Free energy of the Ising antiferromagnet in a field on the Union Jack lattice with two types of bond

The infinite Union Jack lattice has sites A and B in each cell (x,y). With a bare letter meaning cell 0, the bonds of type 1 are the translates of A–A(1,0), A–A(0,1), A–B(−1,0) and A–B(0,−1); those of type 2 are the translates of A–B and A–B(−1,−1). Each site has a spin + or −, and δᵢⱼ is 1 for equal spins and 0 otherwise, while uᵢ is 1 for + and 0 for −. The Boltzmann weight has a factor (5/6)^δᵢⱼ for each bond of type 1, (2/5)^δᵢⱼ for each bond of type 2 and 2^uᵢ for each site. Up to a shift of the energy's zero, that is H = −ΣJσᵢσⱼ − hΣσᵢ with βJ₁ = −0.091, βJ₂ = −0.458 and βh = 0.347. Z sums these weights on a box of N sites with free boundaries. Bound p = lim (ln Z)/N, which is −βf per site.

Bounds are rounded outwards (lower ones down, upper ones up). Gaps and percentages come from the printed numbers.

Give the states +, − independent probabilities (4/9, 5/9) on A; (5/7, 2/7) on B. By Gibbs–Bogoliubov, p is at least any state's entropy plus its mean log weight, here 0.6426 + 0.9824 ln(5/6) + (10/21) ln(2/5) + (73/126) ln 2, so p ≥ 0.4287.

Order the sites by y, then x, then letter, and write the weight as a product of one factor W per site, which depends on that site and on a few earlier ones, its shield. Summing over the last site turns its W into a number R(shield), and so on backwards, so each site multiplies Z by between min R and max R. Moving a positive factor from some sites in one W to their translates in another leaves p unchanged, and can make R more even. Each site is numbered 0, and its shield 1, 2, … is the first k of its list, but always includes those before the semicolon, with which it interacts.
A: B(−1,0), A(−1,0), B(0,−1), A(0,−1), B(−1,−1); B(1,−1), A(1,−1), B(−2,0), B(2,−1), A(2,−1), B(−3,0)
B: A; B(−1,0), B(0,−1), B(1,−1), A(1,−1), B(−2,0), B(2,−1), A(2,−1), A(−1,0), B(−3,0), B(3,−1)

With nothing moved, only the sites that interact with site 0 matter.
A: W = (5/6)^(δ₀₁ + δ₀₂ + δ₀₃ + δ₀₄) · (2/5)^δ₀₅ · 2^u₀. The 32 sums run from R(+−−−+) = 0.6667 + 0.5787 ≈ 1.245 to R(−−−−−) = 2.000 + 0.193 = 2.193.
B: W = (2/5)^δ₀₁ · 2^u₀, so R(+) = 4/5 + 1 = 9/5, R(−) = 2 + 2/5 = 12/5.
Hence, rounding outwards, 1.245 × 9/5 ≤ e^(2p) ≤ 2.193 × 12/5, and 0.403 ≤ p ≤ 0.831.

At k = 1, move factors from 2,5 of A to 0,3 of A; 4,5 of A to 0,1 of A; 2 of A to 0 of A; 5 of A to 0 of B and 1 of B to 0 of A.
A: W = (5/6)^(−u₅ + δ₀₁ + δ₀₂ + δ₀₃ + δ₀₄) · (2/5)^δ₀₅ · 2^u₀ · (12/11)^(δ₀₃ − δ₂₅) · (19/17)^(δ₀₁ − δ₄₅) · (26/27)^(u₀ − u₂) · (17/21)^u₀. The 32 sums run from R(−+−++) = 0.443 + 0.865 = 1.308 to R(−+−+−) = 1.124 + 0.352 = 1.476.
B: W = (2/5)^δ₀₁ · 2^u₀ · (5/6)^u₀ · (21/17)^u₁, so R(+) = 14/17 + 21/17 = 35/17, R(−) = 5/3 + 2/5 = 31/15.
Hence, rounding outwards, 1.308 × 35/17 ≤ e^(2p) ≤ 1.477 × 31/15, and 0.495 ≤ p ≤ 0.558.

Next, arbitrary moved factors are optimized for each side separately, the lower one by a local search. The upper bound is then the Markov entropy decomposition, which replaces the entropy per site by that of a site given its shield. Gaps are relative to Δ = p − 0.3993, the gain over uniformly random states, which is 0.126 at the midpoint of the best bounds.
k | shield states | p ≥ | p ≤ | gap/Δ | time
1 | 34 | 0.509 | 0.550 | 33% | 0.1 s
2 | 36 | 0.515 | 0.536 | 17% | 0.1 s
3 | 40 | 0.5231 | 0.5292 | 4.8% | 0.1 s
4 | 48 | 0.5235 | 0.5283 | 3.8% | 0.1 s
5 | 64 | 0.5239 | 0.5276 | 2.9% | 0.1 s
7 | 256 | 0.5250 | 0.5265 | 1.2% | 0.3 s
9 | 1,024 | 0.52563 | 0.52590 | 0.21% | 0.9 s
11 | 4,096 | 0.525750 | 0.525780 | 0.024% | 29 s

Adding B(0,−1) for B at k = 3 divides the gap by 3.4, while adding B(1,−1) for B at k = 4 removes 21% of it. The Bethe approximation, 0.5305, lies 3.7% of Δ above the best upper bound. At k = 7, the upper bound is 0.831 with nothing moved, 0.6189 with one-site factors, 0.5270 with pairs, 0.5266 with triples and 0.5265 with four-site factors, as with all factors.

The local distribution that attains the k = 11 upper bound has, uncertified, ⟨δᵢⱼ⟩ = 0.485 on type 1, ⟨δᵢⱼ⟩ = 0.308 on type 2 and ⟨uᵢ⟩ = 0.563, against 0.491, 0.476 and 0.579 in the product state. With the weight 2^(uᵢ) changed to w^(uᵢ), the bounds on p are these.
w | product state ≥ | k = 7 ≥ | k = 7 ≤
5/4 | 0.167 | 0.2705 | 0.2721
3/2 | 0.265 | 0.3668 | 0.3684
5/3 | 0.324 | 0.4239 | 0.4255
2 | 0.428 | 0.5250 | 0.5265
5/2 | 0.561 | 0.6528 | 0.6543
3 | 0.673 | 0.7607 | 0.7621
5 | 1.006 | 1.0793 | 1.0807